Energy bounds for the spin-½ transverse-field Ising chain with period-doubling bonds

An infinite chain has spins Sₙ of length ½ (ħ = 1). A bond of type A adds −SˣₙSˣₙ₊₁ to H, and one of type B adds −0.25 SˣₙSˣₙ₊₁. Each site adds −0.5 Sᶻₙ. The letters are those of the infinite word that A → AB, B → AA generates. Bound the ground-state energy per site, e.

Bounds are rounded outwards (lower ones down, upper ones up). Gaps come from the printed bounds.

The word begins ABAAABABABAAABAAABAAABAB. The letter counts transform by [[1, 2], [1, 0]], with leading eigenvalue 2, so A and B have frequencies 2/3 and 1/3. Counting longer words in the substituted ones gives theirs likewise. Share each term equally among the windows of three spins that hold it. H is the sum of the windows' operators, so e is at least the mean of their lowest levels.

bonds | frequency | operator | lowest level
AA | 1/3 | −0.5 Sˣ₁Sˣ₂ − 0.5 Sˣ₂Sˣ₃ − (1/6) Sᶻ₁ − (1/6) Sᶻ₂ − (1/6) Sᶻ₃ | −0.33955
AB | 1/3 | −0.5 Sˣ₁Sˣ₂ − 0.125 Sˣ₂Sˣ₃ − (1/6) Sᶻ₁ − (1/6) Sᶻ₂ − (1/6) Sᶻ₃ | −0.29514
BA | 1/3 | −0.125 Sˣ₁Sˣ₂ − 0.5 Sˣ₂Sˣ₃ − (1/6) Sᶻ₁ − (1/6) Sᶻ₂ − (1/6) Sᶻ₃ | −0.29514

So e ≥ −0.3100.

On four spins equal shares give −0.3052. Shares may depend on the word, if they still add up along the chain. These optimized and rounded ones do better:

bonds | frequency | operator | lowest level
AAA | 1/6 | −0.26 Sˣ₁Sˣ₂ − 0.48 Sˣ₂Sˣ₃ − 0.26 Sˣ₃Sˣ₄ − 0.04 Sᶻ₁ − 0.22 Sᶻ₂ − 0.2 Sᶻ₃ − 0.04 Sᶻ₄ | −0.3267
AAB | 1/6 | −0.26 Sˣ₁Sˣ₂ − 0.74 Sˣ₂Sˣ₃ − 0.13 Sˣ₃Sˣ₄ − 0.04 Sᶻ₁ − 0.26 Sᶻ₂ − 0.46 Sᶻ₃ | −0.4466
ABA | 1/3 | 0 | 0
BAA | 1/6 | −0.12 Sˣ₁Sˣ₂ − 0.74 Sˣ₂Sˣ₃ − 0.26 Sˣ₃Sˣ₄ − 0.46 Sᶻ₂ − 0.24 Sᶻ₃ − 0.04 Sᶻ₄ | −0.4383
BAB | 1/6 | −0.12 Sˣ₁Sˣ₂ − Sˣ₂Sˣ₃ − 0.13 Sˣ₃Sˣ₄ − 0.5 Sᶻ₂ − 0.5 Sᶻ₃ | −0.5679

So e ≥ −0.2966.

From above, cut the chain into blocks in symmetrized ground states, so that cut bonds average to zero. For example, open blocks have ground energies −0.559 for A, −0.504 for B, −1.190 for AAA, −1.128 for AAB, −1.123 for ABA and −1.068 for BAB. Optimized cuts give e ≤ −0.279 for blocks of up to 2 spins, −0.2918 for 4, −0.2921 for 6, −0.2925 for 8, −0.2925 for 10, −0.29273 for 12 and −0.29277 for 14. With up to six, the main blocks are ABAAA (38% of the spins), AAABA (38%) and AAA (17%). After 10 substitutions A and B become blocks of 1024 and 1024 spins that tile the chain with the frequencies of A and B. On them, matrix-product states of bond dimension 16 have energies of at most −300.17 and −300.17, so the mean energy over the mean length gives e ≤ −0.29313.

In the optimized lower bounds below, each window may pass to the next any operator on their common spins, which can beat the shares printed above. A gap is the distance to −0.29313, as a fraction of |e| ≈ 0.29313.

spins | words | equal shares | gap | optimized | gap | time
3 | 3 | −0.3100 | 5.8% | −0.3008 | 2.6% | 0.09 s
4 | 5 | −0.3052 | 4.1% | −0.2962 | 1.0% | 0.2 s
5 | 6 | −0.3025 | 3.2% | −0.29401 | 0.30% | 0.5 s
6 | 8 | −0.3008 | 2.6% | −0.29362 | 0.17% | 2 s

Hence −0.29362 ≤ e ≤ −0.29313. The lower bound comes from the optimized windows of six spins in this table, by a separate certificate that is not printed.